Does a stack of three dielectric layers reflect at every angle up to 45°?

An infinite stack of period 1 has thicknesses d = 0.5, 0.1 and 0.4 and permittivities ε = 2.5, 4 and 20. Let ν be the period over the vacuum wavelength, and λ = (2πν)². Light that has angle θ in vacuum obeys −(p u′)′ = λ w u, with p = 1 and w = ε − sin²θ for TE waves, or p = 1/ε and w = 1 − sin²θ/ε for TM waves. The first gap runs from ν₁ to ν₂. Is any frequency in it for both polarizations and all θ ≤ 45°?

Bounds are rounded outwards (lower ones down, upper ones up). Percentages come from the printed numbers.

As θ grows w falls, so by min–max every edge rises, and only ν₂ at 0° and ν₁ at 45° matter. At 0° the two polarizations have the same bands, so start there with TE. The edges are the two lowest antiperiodic eigenvalues λⱼ = 1/xⱼ, and by Hadamard's theorem the period's transfer matrix has (2 + tr T)/4 = Π(1 − λxⱼ). A layer with r = d/p, m = wd and φ² = λrm multiplies (u, pu′) by [[cos φ, r sin φ/φ], [−λm sin φ/φ, cos φ]]. The running product T is a power series with exact rational coefficients, shown here cut short and rounded:

through layer | r | m | T₁₁ | T₁₂ | T₂₁ | T₂₂
1 | 0.5 | 1.25 | 1 − 0.3125λ + 0.016276λ² | 0.5 − 0.052083λ | −1.25λ + 0.13021λ² | 1 − 0.3125λ + 0.016276λ²
2 | 0.1 | 0.4 | 1 − 0.4575λ + 0.036447λ² | 0.6 − 0.094λ | −1.65λ + 0.282875λ² | 1 − 0.5325λ + 0.044759λ²
3 | 0.4 | 8 | 1 − 2.7175λ + 1.6603λ² | 1 − 1.4803λ | −9.65λ + 10.850λ² | 1 − 6.9325λ + 4.6354λ²

The full, unrounded product has
(2 + tr T)/4 ≈ 1 − 2.4125 λ + 1.57392 λ² − 0.403826 λ³ + 0.0554717 λ⁴ − 0.00474555 λ⁵ + …

The xⱼ are the Green's operator's eigenvalues, all positive, and Newton's identities give its traces sₙ = Σ xⱼⁿ:
s₁ = Σr Σm/4 = 1×9.65/4 = 2.4125
s₂ ≈ 2.4125 s₁ − 1.57392 × 2 ≈ 2.67232
s₃ ≈ 2.4125 s₂ − 1.57392 s₁ + 0.403826 × 3 ≈ 3.86137
s₄ ≈ 2.4125 s₃ − 1.57392 s₂ + 0.403826 s₁ − 0.0554717 × 4 ≈ 5.86188
s₅ ≈ 2.4125 s₄ − 1.57392 s₃ + 0.403826 s₂ − 0.0554717 s₁ + 0.00474555 × 5 ≈ 9.03335

Since x₁ ≤ s₁, ν₁ ≥ 0.102 (Lyapunov, Krein). The ratio sₙ/sₙ₋₁ bounds x₁ from below, being a weighted mean of the xⱼ. Likewise the roots of (s₃ − xs₂)(s₅ − xs₄) = (s₄ − xs₃)² are Ritz values, and bound x₁ and x₂ from below. From these s₂ to s₅, x² − 1.9945x + 0.68837 ≈ 0, so x₁ ≥ 1.5505 and x₂ ≥ 0.443. Each leaves less of s₅ for the other: x₁⁵ + x₂⁵ ≤ s₅, with x₂ ≤ x₁, gives x₁ ≤ 1.5525 and x₂ ≤ 0.592. The exact traces confirm all four. Without rounding, in terms of ν = 1/(2π√x), and ending at other traces, against a true gap of about 0.09824 (uncertified, from the roots of 2 + tr T):

last trace | ν₁ | ν₂ | share of the gap proved
1 | ≥ 0.102 | ≥ 0.144 | none
2 | [0.124, 0.152] | ≥ 0.148 | none
3 | [0.1270, 0.1325] | ≥ 0.163 | 31.0%
4 | [0.1275, 0.1286] | [0.180, 0.335] | 52.3%
5 | [0.127737, 0.127816] | [0.207, 0.239] | 80.6%
6 | [0.1277545, 0.1277590] | [0.2212, 0.2281] | 95.1%
7 | [0.1277556, 0.1277559] | [0.2251, 0.2264] | 99.1%
8 | [0.1277556, 0.1277558] | [0.22583, 0.22606] | 99.8%
9 | [0.1277556, 0.1277557] | [0.225970, 0.226008] | 99.97%

For TM at 45°:

through layer | r | m | T₁₁ | T₁₂ | T₂₁ | T₂₂
1 | 1.25 | 0.4 | 1 − 0.25λ + 0.010417λ² | 1.25 − 0.10417λ | −0.4λ + 0.033333λ² | 1 − 0.25λ + 0.010417λ²
2 | 0.4 | 0.0875 | 1 − 0.4275λ + 0.029109λ² | 1.65 − 0.228375λ | −0.4875λ + 0.062719λ² | 1 − 0.376875λ + 0.024595λ²
3 | 8 | 0.39 | 1 − 5.8875λ + 3.6314λ² | 9.65 − 9.9774λ | −0.8775λ + 1.1927λ² | 1 − 2.5804λ + 1.4418λ²

The full, unrounded product has
(2 + tr T)/4 ≈ 1 − 2.11696875 λ + 1.268291 λ² − 0.2987615 λ³ + 0.03764968 λ⁴ − 0.002953661 λ⁵ + …

s₁ = Σr Σm/4 = 9.65×0.8775/4 = 2.11696875
s₂ ≈ 2.11696875 s₁ − 1.268291 × 2 ≈ 1.944975
s₃ ≈ 2.11696875 s₂ − 1.268291 s₁ + 0.2987615 × 3 ≈ 2.328803
s₄ ≈ 2.11696875 s₃ − 1.268291 s₂ + 0.2987615 s₁ − 0.03764968 × 4 ≈ 2.945079
s₅ ≈ 2.11696875 s₄ − 1.268291 s₃ + 0.2987615 s₂ − 0.03764968 s₁ + 0.002953661 × 5 ≈ 3.797189

From these s₂ to s₅, x² − 1.72887x + 0.555856 ≈ 0, so x₁ ≥ 1.3019 and x₂ ≥ 0.426. Then x₁ ≤ 1.3049 and x₂ ≤ 0.564. The exact traces confirm all four. Without rounding, in terms of ν = 1/(2π√x), and ending at other traces, against a true gap of about 0.090606:

last trace | ν₁ | ν₂ | share of the gap proved
1 | ≥ 0.109 | ≥ 0.154 | none
2 | [0.134, 0.167] | ≥ 0.160 | none
3 | [0.1382, 0.1455] | ≥ 0.172 | 29.2%
4 | [0.1390, 0.1408] | [0.187, 0.350] | 51.0%
5 | [0.13932, 0.13949] | [0.212, 0.244] | 80.0%
6 | [0.1393652, 0.1393753] | [0.2257, 0.2320] | 95.3%
7 | [0.1393678, 0.1393685] | [0.2292, 0.2303] | 99.1%
8 | [0.1393680, 0.1393681] | [0.22984, 0.23003] | 99.9%
9 | [0.1393680, 0.1393681] | [0.229953, 0.229983] | 99.98%

So ν₁ at 45° lies in [0.1393680, 0.1393681] for TM, and nine traces likewise put it in [0.12984, 0.12985] for TE, against [0.225970, 0.226008] for ν₂ at 0°. Hence 0.1393681 < ν < 0.225970 is in the gap throughout, which is 88% of the gap proved at 0°.